Delsarte–Yudin bounds for 23 pure states on ℂP³ with the soft-core repulsion 1/(1 + (r/0.8)³)

N = 23 pure states of a system with 4 levels act as classical particles. Unit vectors x and y have the distance r = √(1 − |⟨x,y⟩|²). The energy E sums 1/(1 + (r/0.8)³) over all 253 pairs, and E₀ is its minimum. Particles may coincide.

Bounds, including those on the energy's second difference in N, are rounded outwards (lower ones down, upper ones up). Gaps and the slack on the trial come from the printed bounds.

Write 1/(1 + (r/0.8)³) as f(t), with t = |⟨x,y⟩|². The zonal polynomials of ℂP³ are P₁ = (4t − 1)/3, P₂ = (15t² − 10t + 1)/6, P₃ = (56t³ − 63t² + 18t − 1)/10, P₄ = (210t⁴ − 336t³ + 168t² − 28t + 1)/15, P₅ = (792t⁵ − 1650t⁴ + 1200t³ − 360t² + 40t − 1)/21, … By the addition theorem, each structure factor S_k = 1 + (2/23) Σ_pairs P_k(t) is a sum of squares. For h = Σ c_k P_k,
E = 264.5 c₀ − 11.5 h(1) + Σ_pairs (f − h) + 11.5 Σ_(k≥1) c_k S_k,
so E₀ ≥ 264.5 c₀ − 11.5 h(1) if h ≤ f and c₁, c₂, … ≥ 0. Numerically f = 0.456 + 0.432 P₁ + 0.172 P₂ + 0.0104 P₃ − 0.0298 P₄ − 0.0223 P₅ − 0.0102 P₆ + … The negative P₄ term rules out h = f.

Linear programs find h, and interval arithmetic proves h ≤ f. The dual optimum (uncertified) gives a particle w partners at each contact point t, and its first negative S_k shows the least degree worth trying next.
degree | t (w) with w ≥ 0.01 | f(t) | lower bound | next S_k ≤ −0.002 (k ≤ 14) | seconds
1 | 0.216 (22) | 0.424 | 107.38 | S₂ = −0.69 | 0.04
2 | 0 (3.4), 0.249 (18.4), 1 (0.15) | 0.339, 0.44, 1 | 108.4336 | – | 0.03

The best of 300 descents has, numerically, 6 kinds of site (6 + 6 + 6 + 3 + 1 + 1), with t from 2×10⁻⁶ to 0.342. Its S_k start 4.3×10⁻⁵, 0.0042, 1.2, 1.3, 0.67, 1.1. Its verified energy gives 108.4336 ≤ E₀ ≤ 108.4871. Random positions average 115.436, so the correlation energy (the amount that the upper bound saves) is 6.949. Relative to the correlation energy, the gap is 16% at degree 1 and 0.77% at 2.

A short certificate is exactly
h = 0.453434 + 0.41181 P₁ + 0.13475 P₂,
with h ≤ f proved on 23 subintervals. It has h(1) = 0.999994 against f(1) = 1, so E₀ ≥ 108.4333. Its slack on the trial is 0.0538. From unrounded values, the S_k supply 12.6% of that, including S₂ (12.2%). The table shares out the rest, assigning the trial's pairs to the nearest local minimum of f − h.
t | P₁, P₂ | f | h | pairs | share of slack
0 | −0.333, 0.167 | 0.338624 | 0.338622 | 63 | 31.0%
0.249 | −0.001, −0.093 | 0.440309 | 0.440309 | 190 | 56.4%
1 | 1, 1 | 1.000000 | 0.999994 | 0 | 0%

The same h gives E₀ ≥ 0.226717N² − 0.499997N for every N.
N | lower | upper
21 | 89.4822 | 89.5192
22 | 98.7310 | 98.7760
23 | 108.4333 | 108.4871
24 | 118.5890 | 118.6471
25 | 129.1982 | 129.2799
With the best bounds for 23, this puts E₀(24) − 2E₀(23) + E₀(22) between 0.34 and 0.56.